Barta's bound for the Heisenberg model on a 20-site fragment of the honeycomb lattice

For 20 spins 1/2, H = Σ Sᵢ·Sⱼ over 21 bonds: 1–3, 2–4, 3–7, 4–5, 4–9, 5–10, 6–7, 6–11, 7–12, 8–9, 8–13, 9–14, 10–15, 11–16, 12–13, 12–17, 14–15, 14–18, 16–17, 17–19, 18–20. Bound the lowest energy E with total Sᶻ = 0, and the step from E to the lowest energy with Sᶻ = 1.

Bounds are rounded outwards (lower ones down, upper ones up) unless marked “about”. Errors and the step's range come from the printed bounds.

Rotating the sublattice {1,2,5,7,9,11,13,15,17,18} by π about z (Marshall) makes every exchange element −1/2, so E ≥ min Hψ/ψ for any ψ > 0 on the 184,756 configurations with 10 spins down. By Lieb–Mattis the ground state has spin (10 − 10)/2 = 0, so E is its energy. If a counts antiparallel bonds, ψ = 1 has Hψ/ψ = 5.25 − a. As a is at most 21 and averages 21×2×10×10/(20×19) = 210/19, −15.75 ≤ E ≤ −5.802.

Take ψ = tᵃ with t = 1.34. Exchanging an antiparallel bond's spins adds −½t^(the change in a) to the diagonal energy. The worst configuration at 12 of the 21 values of a:
a | configurations | down spins of the worst | Hψ/ψ
21 | 2 | {1,2,5,7,9,11,13,15,17,18} | −5.25 − ½(2t⁻¹ + 7t⁻² + 8t⁻³ + 4t⁻⁴) ≥ −10.229
19 | 52 | {2,3,5,6,9,13,15,16,17,18} | −4.25 − ½(3 + 5t⁻¹ + 5t⁻² + 4t⁻³ + 2t⁻⁴) ≥ −10.150
17 | 910 | {1,4,5,7,8,11,12,15,18,19} | −3.25 − ½(6 + 8t⁻¹ + 3t⁻²) ≥ −10.071
16 | 2926 | {2,3,5,6,8,13,15,16,18,19} | −2.75 − ½(2t³ + 2 + 8t⁻¹ + 4t⁻²) ≥ −10.256
15 | 7316 | {1,4,7,9,10,11,12,14,17,18} | −2.25 − ½(2t³ + 2t + 2 + 5t⁻¹ + 4t⁻²) ≥ −9.976
13 | 22,648 | {1,2,5,11…15,17,18} | −1.25 − ½(2t⁴ + t² + 2t + 4 + 2t⁻¹ + 2t⁻²) ≥ −10.016
11 | 32,136 | {1,4,5,7,9,12,14,16,17,18} | −0.25 − ½(3t³ + 4t² + 2t + 2t⁻¹) ≥ −9.537
9 | 21,980 | {2,3,4,7,9,12,14,15,16,17} | 0.75 − ½(5t³ + 3t² + t) ≥ −8.629
7 | 6684 | {1,3,8,9,10,14,15,16,17,19} | 1.75 − ½(2t⁴ + 2t³ + 3t²) ≥ −6.574
5 | 734 | {1…5,7,10,12,13,15} | 2.75 − ½(2t⁴ + 2t³ + t²) ≥ −3.779
3 | 40 | {1…5,8,9,10,14,15} | 3.75 − ½(2t³ + t²) ≥ 0.446
1 | 2 | {1,3,6,7,11,12,13,16,17,19} | 4.75 − ½(t²) ≥ 3.852
The other values of a give at least −10.106, so E ≥ −10.256. Raising t worsens the row a = 16, and lowering it a = 21. Numerically, those values of a hold 18% and 3.5% of the true state's weight.

For comparison, H is the sum of the stars of 1, 2 and 3 bonds around {1,2,5,7,9,11,13,15,17,18}, with the minima −(1 + 2)/4, −(2 + 2)/4 and −(3 + 2)/4, so E ≥ −2×0.75 − 5×1 − 3×1.25 = −10.25.

The eigenvector certifies −8.97131 ≤ E ≤ −8.97130. Barta's and Rayleigh's bounds, each optimized, with parameters counted after symmetry and errors relative to that upper end:
  tᵃ (1 parameter, 0.4 s): −10.252 (14%) and −8.350 (6.9%)
  a factor per bond (11 parameters, 0.5 s): −9.754 (8.7%) and −8.643 (3.7%)
  + pairs at distance 2 (25 parameters, 1 s): −9.565 (6.6%) and −8.765 (2.3%)
  + all pairs (90 parameters, 30 s): −9.239 (3.0%) and −8.945 (0.29%)
Rayleigh's best t is about 1.645, and at its unrounded value Barta's bound is about −15.7.

With 9 spins down, such functions give [−9.117, −8.779]. So by them alone the singlet–triplet gap lies between −9.117 + 8.945 = −0.172 and −8.779 + 9.239 = 0.46, which doesn't even show its sign. That sector's eigenvector certifies [−8.80487, −8.80486], and the two eigenvectors narrow the difference to [0.16643, 0.16645].